Testing six moments of five fermion modes

The c are fermion operators, and n = c†c. Does any state have these means?
  (a) ⟨n₁n₂⟩ = 0.1, ⟨n₂n₄⟩ = 0.1, ⟨n₃n₅⟩ = 0.1, ⟨n₂c†₁c₄⟩ = 0.1, ⟨c†₁c†₂c₅c₃⟩ = 0, ⟨c†₂c†₄c₅c₃⟩ = 0.1
  (b) ⟨n₁n₂⟩ = 0.64, ⟨n₂n₄⟩ = 0.5, ⟨n₃n₅⟩ = 0.46, ⟨n₂c†₁c₄⟩ = −0.4, ⟨c†₁c†₂c₅c₃⟩ = 0.42, ⟨c†₂c†₄c₅c₃⟩ = −0.1
  (c) ⟨n₁n₂⟩ = 0.2, ⟨n₂n₄⟩ = 0.26, ⟨n₃n₅⟩ = 0.04, ⟨n₂c†₁c₄⟩ = 0.2, ⟨c†₁c†₂c₅c₃⟩ = 0, ⟨c†₂c†₄c₅c₃⟩ = 0.08
  (d) ⟨n₁n₂⟩ = 0.26, ⟨n₂n₄⟩ = 0.2, ⟨n₃n₅⟩ = 0.36, ⟨n₂c†₁c₄⟩ = 0.14, ⟨c†₁c†₂c₅c₃⟩ = 0, ⟨c†₂c†₄c₅c₃⟩ = 0

(a) For A = x₁·c₂c₁ + x₂·c₄c₂ + x₃·c₅c₃ with real x, every state has ⟨A†A⟩ = xᵀMx ≥ 0 (the D condition). Here Mᵢⱼ is the real part of ⟨Oᵢ†Oⱼ⟩, for the operators O in A. The given means are real, so the adjoint of each operator has the same mean:
  M₁₁ = ⟨n₁n₂⟩; M₁₂ = −⟨n₂c†₁c₄⟩; M₁₃ = ⟨c†₁c†₂c₅c₃⟩
  M₂₂ = ⟨n₂n₄⟩; M₂₃ = ⟨c†₂c†₄c₅c₃⟩
  M₃₃ = ⟨n₃n₅⟩
With the given numbers, M = [[0.1, −0.1, 0], [−0.1, 0.1, 0.1], [0, 0.1, 0.1]]. No principal 2 × 2 minor is negative. Completing squares,
  10xᵀMx = (x₁ − x₂)² + (x₂ + x₃)² − x₂².

The squared forms are independent, so a negative coefficient makes xᵀMx negative for some x, and no state has these means. For example, A = c₂c₁ + c₄c₂ − c₅c₃ demands ⟨n₁n₂⟩ + ⟨n₂n₄⟩ + ⟨n₃n₅⟩ − 2⟨n₂c†₁c₄⟩ − 2⟨c†₁c†₂c₅c₃⟩ − 2⟨c†₂c†₄c₅c₃⟩ ≥ 0, but 0.1 + 0.1 + 0.1 − 2·0.1 − 2·0.1 = −0.1.

(b) With the given numbers, M = [[0.64, 0.4, 0.42], [0.4, 0.5, −0.1], [0.42, −0.1, 0.46]]. Completing squares,
  50xᵀMx = (4x₁ + 5x₂ − x₃)² + (1/16)(16x₁ + 25x₃)² − (273/16)x₃².

No state has these means: A = c₂c₁ − c₄c₂ − c₅c₃ demands ⟨n₁n₂⟩ + ⟨n₂n₄⟩ + ⟨n₃n₅⟩ + 2⟨n₂c†₁c₄⟩ − 2⟨c†₁c†₂c₅c₃⟩ + 2⟨c†₂c†₄c₅c₃⟩ ≥ 0, but 0.64 + 0.5 + 0.46 + 2·(−0.4) − 2·0.42 + 2·(−0.1) = −0.24.

(c) With the given numbers, M = [[0.2, −0.2, 0], [−0.2, 0.26, 0.08], [0, 0.08, 0.04]]. Completing squares,
  50xᵀMx = 10(x₁ − x₂)² + 2(2x₂ + x₃)² − 5x₂².

No state has these means: A = c₂c₁ + c₄c₂ − c₅c₃ demands ⟨n₁n₂⟩ + ⟨n₂n₄⟩ + ⟨n₃n₅⟩ − 2⟨n₂c†₁c₄⟩ − 2⟨c†₁c†₂c₅c₃⟩ − 2⟨c†₂c†₄c₅c₃⟩ ≥ 0, but 0.2 + 0.26 + 0.04 − 2·0.2 − 2·0.08 = −0.06.

(d) With the given numbers, M = [[0.26, −0.14, 0], [−0.14, 0.2, 0], [0, 0, 0.36]]. Completing squares,
  50xᵀMx = 18x₃² + (1/10)(−7x₁ + 10x₂)² + (81/10)x₁².

No square has a negative coefficient, which proves nothing by itself. But the means are those of 3|11100⟩ − 2|11001⟩ + 3|10110⟩ − |10101⟩ + 3|01110⟩ + |01101⟩ − |01011⟩ + 4|00111⟩ (created in the order of the modes), of squared norm 50.